First hole band in a continuum model of WSe₂/MoSe₂ at 4.5°

Take a moiré period of 4.2 nm and a mass of 0.43 mₑ, rounded so that a wave p = (h, j), in reciprocal vectors 60° apart, costs 264|p|² = 264(h² + hj + j²) meV. Summing over g = (1, 0), (−1, 1), (0, −1), and with illustrative couplings, one valley's holes see −16 Σ cos(g·r + 140°). K is (1/3, 1/3). With bands E₁(k) ≤ E₂(k) ≤ …, bound the first one's width W and the gap Δ = min E₂ − max E₁.

Bounds not marked as approximate are rounded outwards (lower ones down, upper ones up), scaled squared distances up and margins down. Percentages and bounds on W and Δ come from the printed numbers.

The potential is at least −45.2, so H ≥ 264|p|² − 45.2. Using that on the waves beyond a cutoff, in the Schur complement, gives a lower matrix to set against Ritz's. At Γ and ±K, combine each wave with its turns by 120°, which takes (1, 0) to (−1, 1), and by 240°, weighted by 1, ωᵐ and ω²ᵐ, with ω = exp(2πi/3). H conserves this rotation index m, and the waves with |p|² ≤ 1/3 give these small matrices:

k | m | diagonal entry | lowest level ≤ | with more waves
Γ | 0 | 0 | 0 | [−1.5, −1.4]
Γ | 1 | – | – | [255.6, 255.7]
Γ | 2 | – | – | [255.6, 255.7]
K | 0 | 88 − 16 cos 140° ≈ 100.26 | 100.3 | [99.4, 99.5]
K | 1 | 88 − 16 cos 260° ≈ 90.78 | 90.8 | [90.4, 90.5]
K | 2 | 88 − 16 cos 20° ≈ 72.96 | 73.0 | [71.8, 71.9]

Time reversal gives −K the levels of K, with m = 1 and 2 exchanged. In the whole zone |k| ≤ 1/√3, and one lower matrix serves for all levels below 250 if the omitted waves lie higher:

waves | omitted waves at least | upper − lower for E₁ and E₂ at the corners
13 | 264(√4 − 1/√3)² − 45.2 ≈ 489 | up to about 0.29
19 | 264(√7 − 1/√3)² − 45.2 ≈ 1084 | up to about 0.00031

The symmetry k → −k, the rotations and a mirror with complex conjugation leave 1/12 of the zone, a triangle with corners Γ = (0, 0), M = (1/2, 0) and K = (1/3, 1/3). Cut it into cells, and let μ ≤ E₁ be the lower matrix's least eigenvalue. For any point c, μ − 264|k − c|² is concave in k, so its least value at the corners bounds the whole cell. With rounded entries, four triangles give E₁ ≥ −1.8:

corners | μ there | c | 264 × squared distance to c | least difference
Γ, (1/4, 0), (1/12, 1/12) | −1.5, 14.7, 3.9 | Γ | 0, 16.5, 5.5 | −1.8
(1/12, 1/12), (1/4, 0), (1/6, 1/6) | 3.9, 14.7, 20.1 | (1/12, 1/12) | 0, 5.5, 5.5 | 3.9
(1/6, 1/6), M, K | 20.1, 56.1, 71.8 | (1/6, 1/6) | 0, 22.0, 22.0 | 20.1
(1/4, 0), M, (1/6, 1/6) | 14.7, 56.1, 20.1 | (1/4, 0) | 0, 16.5, 5.5 | 14.6

From above, freeze each cell's lowest state at its centre. Its energy is convex in k, so the corners prove E₁ ≤ 82.1:

corners | frozen state's energy there
Γ, M, (1/6, 1/6) | −1.1, 63.7, 20.3
(1/6, 1/6), (1/3, 1/12), (1/4, 1/4) | 20.4, 36.3, 46.9
(1/4, 1/4), (1/3, 1/12), K | 46.9, 37.0, 82.1
(1/3, 1/12), M, K | 39.1, 59.7, 80.5

E₂ is bounded from below like E₁, after adding to the lower matrix a large multiple of the projector on the centre's lowest state, which has rank one. Conversely, E₁ ≤ −1.4976 at Γ, E₁ ≥ 71.8996 at K and E₂ ≤ 73.0949 at M, so Δ ≤ 1.1953 and W ≥ 73.3972. The slack is the distance to that, as a share of it. Now bisect the worst cell repeatedly, each half keeping its parent's bound if that is better. Here the corner values and distances aren't rounded.

triangles, at most | min E₁ ≥ | max E₁ ≤ | min E₂ ≥ | W ≤ | slack | time
4 | −1.5 | 82.1 | 66.7 | 83.6 | 14% | 0.2 s
16 | −1.50 | 72.65 | 72.24 | 74.15 | 1.0% | 0.6 s
64 | −1.4986 | 71.9000 | 73.0942 | 73.3986 | 0.0019% | 2.0 s

So 73.3972 ≤ W ≤ 73.3986 and 1.1942 ≤ Δ ≤ 1.1953 meV. The band is isolated, with Δ/W ≥ 0.016, and has m = 0, 2 and 1 at Γ, K and −K.

As the amplitude varies from its 16 meV, these are the lowest state's m and the least margin by which it lies below the next:

amplitude | Γ | K | −K
2 | 0, by 262 | 2, by 2.2 | 1, by 2.2
6 | 0, by 258 | 2, by 6.7 | 1, by 6.7
20 | 0, by 247 | 2, by 23 | 1, by 23
60 | 0, by 238 | 2, by 76 | 1, by 76